Random pinning in a harmonic zincblende lattice: the zero-point energy

Atoms of mass 1 (A) and 2 (B) on the infinite zincblende lattice (the diamond net, with A and B sites alternating) have one displacement x each. An A site (1/2 of all) has 4 neighbours, and a B site has 4 neighbours. A bond costs ½K(x_i − x_j)², with K = 1, and each A site has a tether 2x². Independently, with probability 1/2, each tether has its stiffness multiplied by 4.
Bound the quantum ground-state energy per atom, e, with ħ = 1.

Bounds and ranges, including those in percent, are rounded outwards (lower ends down, upper ends up). Gaps and other percentages come from the printed bounds.

Let ξ = 1 or 4 be the factor on a tether's stiffness, so that ξ_k = ⟨ξᵏ⟩ = 5/2, 17/2, 65/2, 257/2, 1025/2. With D the force-constant matrix in mass-weighted coordinates, e = ½ tr √D per atom. This is 1.044755 to 1.044756 if every ξ = 1, and 1.464687 to 1.464688 if every ξ = 4. It is jointly concave in the ξ's and, as a trace norm, jointly convex in their square roots. By Jensen's inequality, the uniform crystal with ξ = 5/2 gives e ≤ 1.2795, and that with ξ = 9/4 = ⟨√ξ⟩² gives e ≥ 1.2447. Raising one ξ lowers D^(−1/2), and with it the slope of e in any other, so e is also concave in the probability. Two pure domains thus give e ≥ 1/2 × 1.044755 + 1/2 × 1.464687 ≥ 1.2547.

At most μ₀ = 1 mode per atom can have ω > 0. The moments μ_k = tr Dᵏ per atom are sums over closed walks on the atoms. Staying has the weight (4 + 4ξ)/m on A and 4/m on B, and stepping along a bond −K/m. Using one tether j times brings a factor ξ_j:
μ₁ = 3 + 2ξ₁ = 8
μ₂ = 12 + 16ξ₁ + 8ξ₂ = 120
μ₃ = 54 + 108ξ₁ + 96ξ₂ + 32ξ₃ = 2180
μ₄ = 255 + 672ξ₁ + 832ξ₂ + 512ξ₃ + 128ξ₄ = 42095
μ₅ = 1233 + 3990ξ₁ + 6240ξ₂ + 5440ξ₃ + 2560ξ₄ + 512ξ₅ = 832408

Now 2e sums ω over the modes, and μ_k sums ω²ᵏ. By Hölder's inequality, e ≤ ½√(μ₀μ₁) ≤ 1.4143 and e ≥ ½√(μ₁³/μ₂) ≥ 1.0327. Polynomials that are nonnegative for ω ≥ 0 and have no odd power beyond ω, summed over the modes, do better:
(ω − 1.5)²(ω − 4.5)²(ω² + 12ω + 42.75) = ω⁶ − 51.75ω⁴ + 1189.6875ω² − 2916ω + 1947.796875 ≥ 0, so 5832e ≤ 1947.796875μ₀ + 1189.6875μ₁ − 51.75μ₂ + μ₃, or e ≤ 1.2750.
ω(ω − 3)²(ω − 4)²(61ω³ + 854ω² + 4309ω + 8232) = 61ω⁸ − 3194ω⁶ + 64621ω⁴ − 762480ω² + 1185408ω ≥ 0, so 2370816e ≥ 762480μ₁ − 64621μ₂ + 3194μ₃ − 61μ₄, or e ≥ 1.1559.

Such polynomials with n double roots need the moments up to μ_2n, and the best roots are Gauss nodes. The moments are exact, from an expansion in the fluctuations of ξ with the listed number of terms.
n | μ_2n/μ_(2n−1) | terms | e ≥ | e ≤ | gap/upper bound | seconds from n − 1 to n
2 | 19.3 | 43 | 1.186 | 1.272 | 6.8% | 0.002
3 | 20.0 | 131 | 1.25373 | 1.25498 | 0.10% | 0.002
4 | 20.1 | 371 | 1.25415 | 1.25487 | 0.057% | 0.003
5 | 20.1 | 1015 | 1.254532 | 1.254796 | 0.021% | 0.005
6 | 20.1 | 2743 | 1.254773 | 1.254782 | 0.00072% | 0.01
In all, 1.254773 ≤ e ≤ 1.254782.

The random mixture lies 0.004% to 0.005% above two pure domains. At other probabilities, with n = 12:
probability | μ₁ | μ₂ | e ≥ | e ≤ | excess over domains
0.1 | 5.6 | 52.8 | 1.086770 | 1.086771 | 0.001% to 0.003%
0.25 | 6.5 | 78 | 1.149783 | 1.149784 | 0.003% to 0.005%
0.75 | 9.5 | 162 | 1.359748 | 1.359749 | 0.003% to 0.004%
0.9 | 10.4 | 187.2 | 1.422714 | 1.422715 | 0.001% to 0.002%